Bounds on the spin states of a linear bridge between formally e_g¹ and e_g³ ions

The cluster has five orbitals and six electrons, with model parameters in eV:
- ion A: orbitals z² and x²−y² at ε = −1; U = 8, J = 1
- ligand L: orbital z at ε = 0; no interaction
- ion B: orbitals z² and x²−y² at ε = −14, with x²−y² raised by 1; U = 8, J = 1
Each atom has Σ εᵢnᵢ + U Σ nᵢ↑nᵢ↓, plus Kanamori's (U − 5J/2)nᵢnⱼ − 2J Sᵢ·Sⱼ + J(c†ᵢ↑c†ᵢ↓cⱼ↓cⱼ↑ + h.c.) for each pair of its orbitals. The hopping −t Σσ (c†ᵢσ cⱼσ + h.c.) has t = 1 for A(z²)–L(z) and B(z²)–L(z).

E(S) is this finite model's lowest energy with total spin S, measured from −23 eV, the rounded minimum without hopping. Which spin is lowest, and how much of the Hilbert space does a proof need?

Bounds are rounded outwards (lower ones down, upper ones up, after a tiny safety margin that can shift even round values). Unless stated otherwise, differences and percentages come from the printed numbers, and those marked ≤ are rounded up.

Write n(s) for an atom with n electrons and spin s. The atomic multiplets used below are
- A: 1(1/2) at −1; 2(1) at 3; 2(0) at 5; 3(1/2) at 16
- L: 0 for any filling
- B: 1(1/2) at −13; 2(1) at −22; 2(0) at −20; 3(1/2) at −22

Sort the states of spin S into classes by the multiplet on each atom. If a state's parts have lengths xₖ, then ⟨H⟩ ≥ Σ fₖxₖ² − 2Σ τₖₗxₖxₗ, where fₖ is class k's atomic energy and τₖₗ, for l < k, is the norm of the hopping between two classes. So this comparison matrix's lowest eigenvalue bounds E(S) from below. H also conserves the parity of the electron count in each of {A(z²), L(z), B(z²)}, A(x²−y²) and B(x²−y²), so each parity sector can have its own matrix, and E(S) is at least the least of their bounds. Numerically a lowest state lies in (even, odd, odd) for S = 0 and 1. There the matrix has nine classes for S = 0 and 10 classes for S = 1.

class | A L B | f | τ to earlier rows, S = 0 | τ to earlier rows, S = 1 | x² at the bound, S = 0 | true weight
1 | 1(1/2) 2(0) 3(1/2) | 0 | – | – | 0.903 | 0.903
2 | 2(1) 1(1/2) 3(1/2) | 4 | 1.22 to 1 | 1.22 to 1 | 0.080 | 0.080
3 | 2(1) 2(0) 2(1) | 4 | 1.00 to 2 | 1.00 to 2 | 0.004 | 0.004
4 | 2(0) 1(1/2) 3(1/2) | 6 | 0.707 to 1 | 0.707 to 1 | 0.012 | 0.012
5 | 2(0) 2(0) 2(1) | 6 | no such state | 1.00 to 4 | – | –
6 | 2(1) 2(0) 2(0) | 6 | no such state | 1.00 to 2 | – | –
7 | 2(0) 2(0) 2(0) | 8 | 1.00 to 4 | no such state | 0.0002 | 0.0002
8 | 3(1/2) 0(0) 3(1/2) | 17 | 1.22 to 2, 0.707 to 4 | 1.22 to 2, 0.707 to 4 | 0.0006 | 0.0006
9 | 3(1/2) 1(1/2) 2(1) | 17 | 1.00 to 3, 1.22 to 8 | 1.00 to 3, 1.00 to 5, 1.22 to 8 | 0.00003 | 0.00003
10 | 3(1/2) 1(1/2) 2(0) | 19 | 1.00 to 7, 0.707 to 8 | 1.00 to 6, 0.707 to 8 | <10⁻⁵ | <10⁻⁵
11 | 3(1/2) 2(0) 1(1/2) | 26 | 1.22 to 9, 0.707 to 10 | 1.22 to 9, 0.707 to 10 | <10⁻⁵ | <10⁻⁵

With their entries unrounded, the matrices' lowest eigenvalues are at least −0.44609 and −0.45971. Next, keep all states below a cut in f. Alone they give an upper bound. Keeping their coupling to the rest, whose own block is replaced by floors from its comparison matrix, gives a lower bound. For S = 0 the cuts keep 2, 4, 7, 21 and 28 of 50 states. The last row is a verified diagonalization, and the others took 0.2 s in all.

method | E(0) | E(1)
classes by charge alone | ≥ −0.6824 | ≥ −0.6758
classes by multiplet | ≥ −0.5029 | ≥ −0.5163
classes by multiplet and parity | ≥ −0.4461 | ≥ −0.4598
cut at 1 eV | [−0.447, 0.001] | [−0.460, 0.001]
cut at 3 eV | [−0.447, 0.001] | [−0.460, 0.001]
cut at 6 eV | [−0.4461, −0.3628] | [−0.460, −0.357]
cut at 10 eV | [−0.4461, −0.4354] | [−0.4515, −0.4341]
cut at 16 eV | [−0.4461, −0.4354] | [−0.4453, −0.4341]
all states | [−0.44609, −0.44608] | [−0.44463, −0.44462]

For S = 0 the multiplet bound in the sector shown is tight to 10⁻⁶ eV before rounding. The ground state is a singlet, as the same diagonalization puts the spins not shown at or above 2.963 eV, and the triplet is 1.45 to 1.47 meV higher. Given its upper bound, the rows down to the cut at 16 eV already exclude the other spin shown. Comparing the bounds by multiplet and parity with each other would wrongly favour S = 1.

With every hopping scaled, the bound by multiplet and parity and a numerical eigenvector give these brackets.

factor | E(0) | E(1) | width/|E(0)|
0.25 | [−0.02860, −0.02859] | [−0.02867, −0.02859] | ≤0.04%
0.5 | [−0.11384, −0.11383] | [−0.1149, −0.1137] | ≤0.01%
1.5 | [−0.96931, −0.96930] | [−1.025, −0.964] | ≤0.01%
2 | [−1.64502, −1.64501] | [−1.778, −1.634] | ≤0.01%